The 4dδ level of LiH³⁺ at R = 2 bohr

An electron in ℝ³ has H = −½Δ − 3/r_A − 1/r_B in atomic units, with A and B fixed 2 apart. In ξ = (r_A+r_B)/2 and η = (r_B−r_A)/2, 4dδ has axial angular momentum m = 2, one node in ξ and no node in η. We enclose the 4dδ eigenvalue E.

Bounds are rounded outwards (lower ones down, upper ones up). Gaps and percentages come from the printed numbers, unless stated otherwise.

At R = 0 the level is the 4d state of charge 4, at −1/2. At large R, 4dδ becomes A's n = 4 parabolic state with n₁ = 1, n₂ = 0, at −9/32.

With E = −(1/2)p², 2r_Ar_B(H−E) splits into
X = −∂(ξ²−1)∂ + 4/(ξ²−1) + p²(ξ²−1) − 8ξ on ξ > 1 and Y = −∂(1−η²)∂ + 4/(1−η²) + p²(1−η²) − 4η on |η| < 1.
Let α be X's second eigenvalue, and β Y's lowest. Both grow with p, and they cancel at the p of 4dδ. So any p and λ with α ≥ λ ≥ −β prove E ≥ −(1/2)p², and the reverse inequalities prove the reverse.

For a lower bound take p = 0.967 and λ = −6.4, and put ν = 8/2p = 4000/967 and x = 1.934(ξ−1). Expand in Laguerre functions, f = x e^(−x/2) Σ cₖLₖ⁽²⁾(x), whose squared norms go as the binomials C(k+2,2). X is the diagonal 3.868(k+3/2) − ν(ν−1) − 8, plus D†D with D = x d/dx + x/2 − 3033/967, minus 3.868/(x+3.868). D†D is a sum of squares that link neighbouring k. The last term is −1 plus more squares, since f²x/(x+3.868) is the minimum of (f−d)² + xd²/3.868 over a second series d with coefficients dₖ. Dropping the squares that reach k ≥ 3 can only lower X + 6.4. It leaves a diagonal tail ≥ 1.83 and this form, exact in the proof and rounded here:
−9.772c₀² − 17.71c₁² − 12.22c₂² + (2.137c₀ + 3c₁)² + 3(1.137c₁ + 4c₂)² + (c₀ − d₀)² + 3(c₁ − d₁)² + 6(c₂ − d₂)² + 0.7756(d₀ − d₁)² + 3.102(d₁ − d₂)².
Gaussian elimination, here and below on the exact form, gives the pivots 1.78 (d₀), −4.77 (c₀), 6.58 (d₁), 4.82 (c₁), 7.05 (d₂), 2.97 (c₂). Each negative one counts an eigenvalue under λ, and with one negative pivot, α ≥ −6.4.

On series Σ (2l+1)uₗPₗ⁽²⁾(η) of associated Legendre functions, Y − 6.4 has the form Σ C(l+2,4)[(2l+1)(l²+l−10.4)uₗ² + 4(l+3)(uₗ−uₗ₊₁)² + 0.935089(l+3)(l+4)(uₗ−uₗ₊₂)²/(2l+3)]. Dropping the squares that reach l ≥ 6 leaves a tail ≥ 31.6 and this symmetric 4×4 band matrix:
l | diagonal | to l+1 | to l+2 | pivot
2 | 2.008 | −20 | −4.008 | 2.01
3 | 217.8 | −120 | −21.82 | 18.6
4 | 1840 | −420 | – | 455
5 | 7988 | – | – | 7149
With no negative pivot, β ≥ 6.4 and E ≥ −(1/2)(0.967)² ≥ −0.4676.

For an upper bound keep every square, but set the coefficients with k ≥ 3 or l ≥ 6 to zero, which can only raise α and β. At p = 0.96, λ = −6.5 and ν = 25/6, X + 6.5 gives
−9.934c₀² − 18.28c₁² − 13.53c₂² + (2.167c₀ + 3c₁)² + 3(1.167c₁ + 4c₂)² + 6(0.1667c₂)² + (c₀ − d₀)² + 3(c₁ − d₁)² + 6(c₂ − d₂)² + 0.7813(d₀ − d₁)² + 3.125(d₁ − d₂)² + 7.813d₂²,
with pivots 1.78 (d₀), −4.80 (c₀), 6.60 (d₁), 4.64 (c₁), 14.8 (d₂), −1.62 (c₂), so α < −6.5. Y − 6.5 gives Σ C(l+2,4)[(2l+1)(l²+l−10.5)uₗ² + 4(l+3)(uₗ−uₗ₊₁)² + 0.9216(l+3)(l+4)(uₗ−uₗ₊₂)²/(2l+3)], which is about −13 at (u₂, u₃, u₄, u₅) = (8, 1, 0, 0). So β < 6.5 and E < −0.4608.

Keeping N Laguerre and L Legendre terms, and tuning p, gives these bounds on E. The spreads are the distances between the two bounds on α, and on β, at the true p.
N | L | α spread | β spread | lower | upper | gap/(−E) | time
0 | 0 | – | – | −0.869 | none | – | 5 ms
3 | 2 | 0.004 | 1 | −0.504 | −0.464 | 8.6% | 6 ms
3 | 4 | 0.004 | 0.001 | −0.46524 | −0.46506 | 0.039% | 6 ms
4 | 6 | 0.0001 | 1×10⁻⁷ | −0.4651435 | −0.4651389 | 0.00099% | 7 ms
5 | 6 | 1×10⁻⁵ | 1×10⁻⁷ | −0.46514138 | −0.46514100 | 8.2×10⁻⁵% | 7 ms
6 | 6 | 1×10⁻⁶ | 1×10⁻⁷ | −0.465141204 | −0.465141153 | 1.1×10⁻⁵% | 7 ms
8 | 6 | 5×10⁻⁸ | 1×10⁻⁷ | −0.4651411784 | −0.4651411733 | 1.1×10⁻⁶% | 10 ms
The first row, with no squares, solves 10p + 4/p − 16/p² = 7. With long cuts but one whole group of squares omitted, the bound is −0.622 without D†D (34% too low), −0.597 without 4(1−η) (28% too low), −0.492 without p²(1−η²) (5.8% too low) and −0.480 without the differences of the dₖ (3.2% too low).

Uncertified, the eigenfunctions of X and Y for 4dδ have ⟨ξ⟩ = 3.454, ⟨ξ²⟩ = 16.25, ⟨η⟩ = 0.190 and ⟨η²⟩ = 0.169. So ⟨1/r_A⟩ = (3.454 + 0.190)/(16.25 − 0.169) = 0.227, ⟨1/r_B⟩ = (3.454 − 0.190)/(16.25 − 0.169) = 0.203. Their unrounded values give ⟨−½Δ⟩ = 0.418 and, by the virial theorem, dE/dR = 0.024.

Changing the number of η nodes from 0, cuts that reach a gap of 0.01% before rounding give:
level | ξ, η nodes | p | N | L | E
4dδ | 1, 0 | 0.96 | 4 | 4 | [−0.46518, −0.46513]
5fδ | 1, 1 | 0.80 | 4 | 5 | [−0.31865, −0.31863]
6gδ | 1, 2 | 0.67 | 6 | 6 | [−0.22315, −0.22314]
7hδ | 1, 3 | 0.57 | 8 | 7 | [−0.16379, −0.16378]
8iδ | 1, 4 | 0.50 | 10 | 7 | [−0.12526, −0.12524]